Closed-form bounds for a 16-site piece of the square lattice in the Hubbard model

The sites, with one orbital each, lie on a square grid:

 1   2       3   4
     5   6   7   8   9
    10  11      12  13
        14  15  16

The 19 nearest-neighbour bonds are 1–2, 3–4, 5–6–7–8–9, 10–11, 12–13, 14–15–16, 2–5, 3–7, 4–8, 5–10, 6–11, 8–12, 9–13, 11–14 and 12–16. The Hamiltonian is H = −t Σ hᵢⱼ + U Σ nᵢ↑nᵢ↓, where hᵢⱼ = Σσ (c†ᵢσ cⱼσ + h.c.) hops along a bond. Here t = 1 and U = 8, so energies are in units of t.

We bracket E₀, the lowest energy of this finite lattice model with 16 electrons, from the bond graph and its spectrum. Working figures are rounded, while bounds come from interval arithmetic.

Bounds are rounded outwards (lower ones down, upper ones up), and working figures to the nearest. Gaps and percentages come from the printed bounds, and a percentage after “at least” is rounded down.

The graph is bipartite, with the eight sites 1, 4, 5, 7, 9, 11, 12 and 15 on one sublattice and eight on the other, so by Lieb's theorem the ground state has spin 0. Its adjacency matrix A has two zero eigenvalues, and the others are ±x, where y = x² solves y⁷ − 19y⁶ + 135y⁵ − 453y⁴ + 751y³ − 585y² + 184y − 18 = 0. So x = 2.65165, 2.26981, 1.74735, 1.43105, 1.07144, 0.62460 and 0.42124. Dropping the repulsion gives E₀ ≥ −2Σx ≥ −20.435.

At half filling the repulsion equals 4Σ(nᵢ − 1)². Shared equally among each site's bonds, it leaves 19 dimers, whose lowest states are singlets at w/2 − √(w²/4 + 4), with w the mean of 8/degree over the two ends.

degrees | bonds | w | energy ≥
1 and 2 | 1 | 6 | −0.6056
2 and 2 | 4 | 4 | −0.8285
2 and 3 | 7 | 10/3 | −0.9368
2 and 4 | 2 | 3 | −1.0000
3 and 3 | 3 | 8/3 | −1.0704
3 and 4 | 2 | 7/3 | −1.1488

These add up to −17.9860. Give each site all of its repulsion and half of each hop. Its d neighbours act as one orbital with hopping √d/2, so that star's lowest energy is 2 − √(4 + d). With one of degree 1, nine of degree 2, five of degree 3 and one of degree 4, E₀ ≥ −0.2361 − 9×0.4495 − 5×0.6458 − 0.8285 = −8.3391.

Langer and Mattis's bound splits H − 32 by spin, into two copies of Tσ + 2Σsᵢ(nᵢσ − ½), where Tσ is one spin's hopping and sᵢ = 2nᵢ,−σ − 1 = ±1 is conserved. With s the diagonal matrix of those signs, each is at least −½tr√(A² + 4 − 2(As + sA)). Changing sign on one sublattice reverses only the last term, so by concavity it can be dropped:
E₀ ≥ 32 − tr√(A² + 4) ≈ 32 − 2(3.3213 + 3.0252 + 2.6558 + 2.4592 + 2.2689 + 2.0953 + 2.0439) − 2×2 = −7.7392, and the certified bound is E₀ ≥ −7.740.

For upper bounds, let the two spins fill the negative levels of −A with opposite staggered potentials ±Δ. At Δ = 3.7, with ω = √(x² + Δ²), each eigenvalue ±x contributes −x²/ω to the hopping energy and Δ/ω to the total staggered moment.

x | eigenvalues | ω | x²/ω | Δ/ω
2.65165 | 2 | 4.55206 | 1.54463 | 0.81282
2.26981 | 2 | 4.34074 | 1.18690 | 0.85239
1.74735 | 2 | 4.09185 | 0.74617 | 0.90424
1.43105 | 2 | 3.96710 | 0.51622 | 0.93267
1.07144 | 2 | 3.85201 | 0.29802 | 0.96054
0.62460 | 2 | 3.75235 | 0.10397 | 0.98605
0.42124 | 2 | 3.72390 | 0.04765 | 0.99358
0.00000 | 2 | 3.70000 | 0.00000 | 1.00000

The hopping energy is −8.88712, and the moment per site is m = 0.930286. Each site's double occupancy is (1 − mᵢ²)/4, and uneven moments only lower the total, so this spin-density wave's repulsion is at most 32(1 − m²) ≈ 4.30617, and E₀ ≤ −4.580. A self-consistent unrestricted determinant reaches −4.591, with |n↑ − n↓| = 0.97 (1), 0.94 (2, 3, 4, 9, 10, 13, 14, 15, 16), 0.91 (5, 6, 7, 11, 12) and 0.89 (8) on the sites in brackets.

A product of singlets puts the two-electron ground state on 1–2, 3–7, 4–8, 5–10, 6–11, 9–13, 12–16 and 14–15 (4 − √20 = −0.47214 each). The other 11 bonds average to zero, so E₀ ≤ −3.777.

With the unrestricted determinant, −7.740 ≤ E₀ ≤ −4.591, a gap of 69% of that state's binding energy from separate sites. A matrix-product state of bond dimension 200 reaches −5.810, so at least 38% of that gap is on the upper side. The ground state is also a trial state at any other U′, with energy E₀ + (U′ − 8)D, where D = Σ⟨nᵢ↑nᵢ↓⟩. Langer and Mattis's bound is −12.322 at U′ = 3.5 and −3.811 at U′ = 19, so (−3.811 + 5.810)/11 ≤ D ≤ (−5.810 + 12.322)/4.5. The mean double occupancy D/16 therefore lies between 0.011 and 0.091.